Building Bazley's bound for ¹Σ⁺, ³Σ⁺ and ³Π in Be₂Li⁹⁺ (line, R = 0.5 bohr)

Two electrons move in the continuum around fixed nuclei: Be(1), Be(2) and Li lie on a line in that order, with spacing R, where R = 0.5. In atomic units Ĥ = h₁ + h₂ + 1/r₁₂, with h = −∇²/2 − 4/r_Be(1) − 4/r_Be(2) − 3/r_Li. Energies omit the nuclear repulsion, 12/0.5 + 16/0.5 + 12/1 = 68. The point group is C∞v, of whose rotations about the z axis only multiples of 45° are used to sort the states. In each of the sectors ¹Σ⁺ (totally symmetric), ³Σ⁺ and ³Π (transforming like x), the levels are E₀ ≤ E₁ ≤ …, with each multiplet counted once. Which configurations carry the lower bound on E₀?

Bounds are rounded outwards (lower ones down, upper ones up). Gaps and percentages come from the printed numbers.

The states of h below −2.89 are counted by the eigenvalues above 1 of its Birman–Schwinger kernel. Expanding that in 1950 Sturmians, with a bound on the rest, shows that eigenvalue number 31 is at most 0.956, so there are only 30: 10×σ + 6×π + 3×δ + φ. Gaussian orbitals |i⟩ approximate those, and 5×σ + 3×π + δ more, marked °, allow for correlation. Bounds on their residuals prove h ≥ Σ eᵢ|i⟩⟨i| − 2.89(1 − P), where P projects on all 43. These are the main ones used below, with their radius about the centre of charge, their mean inverse distance from each kind of centre (which shows where they sit) and their e:

orbital | √⟨r²⟩ | ⟨1/r_Be(1)⟩ | ⟨1/r_Be(2)⟩ | ⟨1/r_Li⟩ | e
1σ | 0.395 | 2.67 | 3.99 | 1.84 | −22.371
2σ | 0.583 | 3.08 | 2.21 | 2.29 | −16.207
3σ | 0.760 | 1.73 | 2.39 | 2.43 | −10.877
1π | 0.726 | 1.49 | 1.77 | 1.33 | −10.434
4σ | 1.0 | 1.38 | 1.25 | 1.22 | −7.885
2π | 1.1 | 1.19 | 1.16 | 1.18 | −6.745
5σ | 1.3 | 1.16 | 1.03 | 0.99 | −6.522
3π | 1.5 | 0.82 | 0.93 | 0.77 | −5.287
6σ | 1.6 | 0.78 | 1.02 | 0.94 | −5.122
9σ | 2.3 | 0.64 | 0.60 | 0.57 | −3.635
6π | 2.7 | 0.51 | 0.56 | 0.49 | −3.165
13σ° | 1.2 | 2.60 | 1.73 | 1.77 | −0.835
9π° | 1.3 | 1.45 | 2.35 | 1.27 | −0.438
14σ° | 1.3 | 1.31 | 3.63 | 2.25 | −0.060

Without repulsion a configuration has its bare energy, the sum of its e. A state with an electron outside P is only known to lie above −22.371 − 2.89 = −25.261, a ceiling on every bound from these orbitals. Bazley's projection restores part of the repulsion: by Cauchy–Schwarz, 1/r₁₂ is at least the operator that is (Q r₁₂ Q)⁻¹ on a set Q of configurations and 0 elsewhere, so that replacement lowers every level. A bound is set either by an eigenvalue of the matrix inside Q or by something left outside. Q starts from the lowest configuration. Each later step adds the lowest one outside if that holds the bound down, and otherwise the one that gains most at that step. The first few give a certificate: with their bare energies D on a diagonal and a rounded matrix M ≥ Q r₁₂ Q, completing squares in D + M⁻¹ − x leaves as many negative ones as there are eigenvalues below x. That is done with the exact M⁻¹ and shown rounded, without terms under 0.0005, and rounding M and x can leave it a little below the table's row for the same configurations. The conclusions use each table's last row, and not these short certificates.

¹Σ⁺ has 15·16/2 (σ⊗σ) + 9·10/2 (π⊗π) + 4·5/2 (δ⊗δ) + 1·2/2 (φ⊗φ) = 176 configurations. From above, 256 correlated Gaussians give −42.1868, which leaves 2.5552 to recover from bare (1σ)².

added to Q | its bare energy | bound set by | E₀ ≥ | recovered
(1σ)² | −22.371 − 22.371 = −44.742 | Q's matrix | −42.749 | 78.0%
1σ 3σ | −22.371 − 10.877 = −33.248 | Q's matrix | −42.652 | 81.8%
(2σ)² | −16.207 − 16.207 = −32.414 | Q's matrix | −42.608 | 83.5%
(1π)² | −10.434 − 10.434 = −20.868 | Q's matrix | −42.591 | 84.2%
(3σ)² | −10.877 − 10.877 = −21.754 | Q's matrix | −42.576 | 84.8%
1σ 14σ° | −22.371 − 0.060 = −22.431 | Q's matrix | −42.564 | 85.2%
1σ 6σ | −22.371 − 5.122 = −27.493 | Q's matrix | −42.547 | 85.9%
all 176 |  | Q's matrix | −42.352 | 93.5%

For the first three, with x = −42.616:

rows of M | rows of M⁻¹, to four decimals | diagonal of D + M⁻¹ − x
0.503  −0.142  0.118 | 2.1432  0.3333  −0.2603 | 0.0172
−0.142  0.767  −0.187 | 0.3333  1.4422  0.3147 | 10.8102
0.118  −0.187  0.732 | −0.2603  0.3147  1.4885 | 11.6905

The quadratic form is about 11.690(v₃ − 0.022v₁ + 0.027v₂)² + 10.802(v₂ + 0.032v₁)² + 0.0007v₁². Outside Q nothing is below 1σ 2σ at −38.578, so E₀ ≥ −42.616, against the table's −42.608.

³Σ⁺ has 15·14/2 (σ⊗σ) + 9·8/2 (π⊗π) + 4·3/2 (δ⊗δ) = 147 configurations. From above, 256 correlated Gaussians give −37.0636, which leaves 1.5144 to recover from bare 1σ 2σ.

added to Q | its bare energy | bound set by | E₀ ≥ | recovered
1σ 2σ | −22.371 − 16.207 = −38.578 | Q's matrix | −37.261 | 87.0%
2σ 3σ | −16.207 − 10.877 = −27.084 | Q's matrix | −37.196 | 91.3%
1σ 5σ | −22.371 − 6.522 = −28.893 | Q's matrix | −37.185 | 92.0%
1σ 13σ° | −22.371 − 0.835 = −23.206 | Q's matrix | −37.178 | 92.4%
1σ 9σ | −22.371 − 3.635 = −26.006 | Q's matrix | −37.171 | 92.9%
3σ 5σ | −10.877 − 6.522 = −17.399 | Q's matrix | −37.165 | 93.3%
2σ 6σ | −16.207 − 5.122 = −21.329 | Q's matrix | −37.161 | 93.6%
all 147 |  | Q's matrix | −37.101 | 97.5%

For the first three, with x = −37.186:

rows of M | rows of M⁻¹, to four decimals | diagonal of D + M⁻¹ − x
0.759  −0.200  −0.105 | 1.4007  0.2631  0.1003 | 0.0087
−0.200  1.037  0.073 | 0.2631  1.0176  −0.0366 | 11.1196
−0.105  0.073  1.275 | 0.1003  −0.0366  0.7947 | 9.0877

The quadratic form is about 11.120(v₂ + 0.024v₁ − 0.003v₃)² + 9.088(v₃ + 0.011v₁)² + 0.0014v₁². Outside Q nothing is below 1σ 3σ at −33.248, so E₀ ≥ −37.186, against the table's −37.185.

³Π has 15·9 (σ⊗π) + 9·4 (π⊗δ) + 4·1 (δ⊗φ) = 175 configurations. From above, 256 correlated Gaussians give −31.3798, which leaves 1.4252 to recover from bare 1σ 1π.

added to Q | its bare energy | bound set by | E₀ ≥ | recovered
1σ 1π | −22.371 − 10.434 = −32.805 | Q's matrix | −31.568 | 86.8%
1σ 3π | −22.371 − 5.287 = −27.658 | Q's matrix | −31.537 | 89.0%
1σ 9π° | −22.371 − 0.438 = −22.809 | Q's matrix | −31.524 | 89.9%
1σ 6π | −22.371 − 3.165 = −25.536 | Q's matrix | −31.505 | 91.2%
3σ 1π | −10.877 − 10.434 = −21.311 | Q's matrix | −31.492 | 92.1%
2σ 2π | −16.207 − 6.745 = −22.952 | Q's matrix | −31.484 | 92.7%
1π 4σ | −10.434 − 7.885 = −18.319 | Q's matrix | −31.475 | 93.3%
all 175 |  | Q's matrix | −31.411 | 97.8%

For the first three, with x = −31.526:

rows of M | rows of M⁻¹, to four decimals | diagonal of D + M⁻¹ − x
0.809  −0.187  −0.073 | 1.2889  0.1786  0.1271 | 0.0099
−0.187  1.500  −0.212 | 0.1786  0.7112  0.1578 | 4.5792
−0.073  −0.212  1.038 | 0.1271  0.1578  1.0046 | 9.7216

The quadratic form is about 9.722(v₃ + 0.013v₁ + 0.016v₂)² + 4.577(v₂ + 0.039v₁)² + 0.0014v₁². Outside Q nothing is below 1σ 2π at −29.116, so E₀ ≥ −31.526, against the table's −31.524.

Taking out of the full Q every configuration with an orbital of one symmetry lowers the bounds by:

orbitals | ¹Σ⁺ | ³Σ⁺ | ³Π
σ | 2.390 (to bare (1σ)²) | 1.477 (to bare 1σ 2σ) | 1.394 (to bare 1σ 1π)
π | 0.069 | 0.013 | 1.394 (to bare 1σ 1π)
δ | 0.002 | under 0.001 | 0.017
φ | under 0.001 | unused | under 0.001

The full bounds took 27 s. In the vector that attains each (uncertified), the slack comes from the projected repulsion and from replacing h by e. Those two parts reach from the unrounded bound up to that vector's own true energy, and so need not add up to the gap to the Gaussians' upper bound. That gap is also given relative to the ionization energy (the ion's ground energy, from a separate trial function, less this level's upper bound: −22.360 + 42.186 = 19.826 for ¹Σ⁺, −22.360 + 37.063 = 14.703 for ³Σ⁺, −22.360 + 31.379 = 9.019 for ³Π).

sector | leading weights | true − projected repulsion | ⟨h₁ + h₂⟩ − bare | gap
¹Σ⁺ | (1σ)² 0.995, 1σ 3σ 0.0023, (2σ)² 0.0013 | 2.4731 − 2.3214 = 0.1517 | 0.0245 | 0.1652 (0.83%)
³Σ⁺ | 1σ 2σ 0.998, 2σ 3σ 0.00094, 1σ 5σ 0.00030 | 1.4729 − 1.4558 = 0.0171 | 0.0216 | 0.0374 (0.25%)
³Π | 1σ 1π 0.995, 1σ 3π 0.0027, 1σ 9π° 0.00039 | 1.3825 − 1.3642 = 0.0183 | 0.0147 | 0.0312 (0.35%)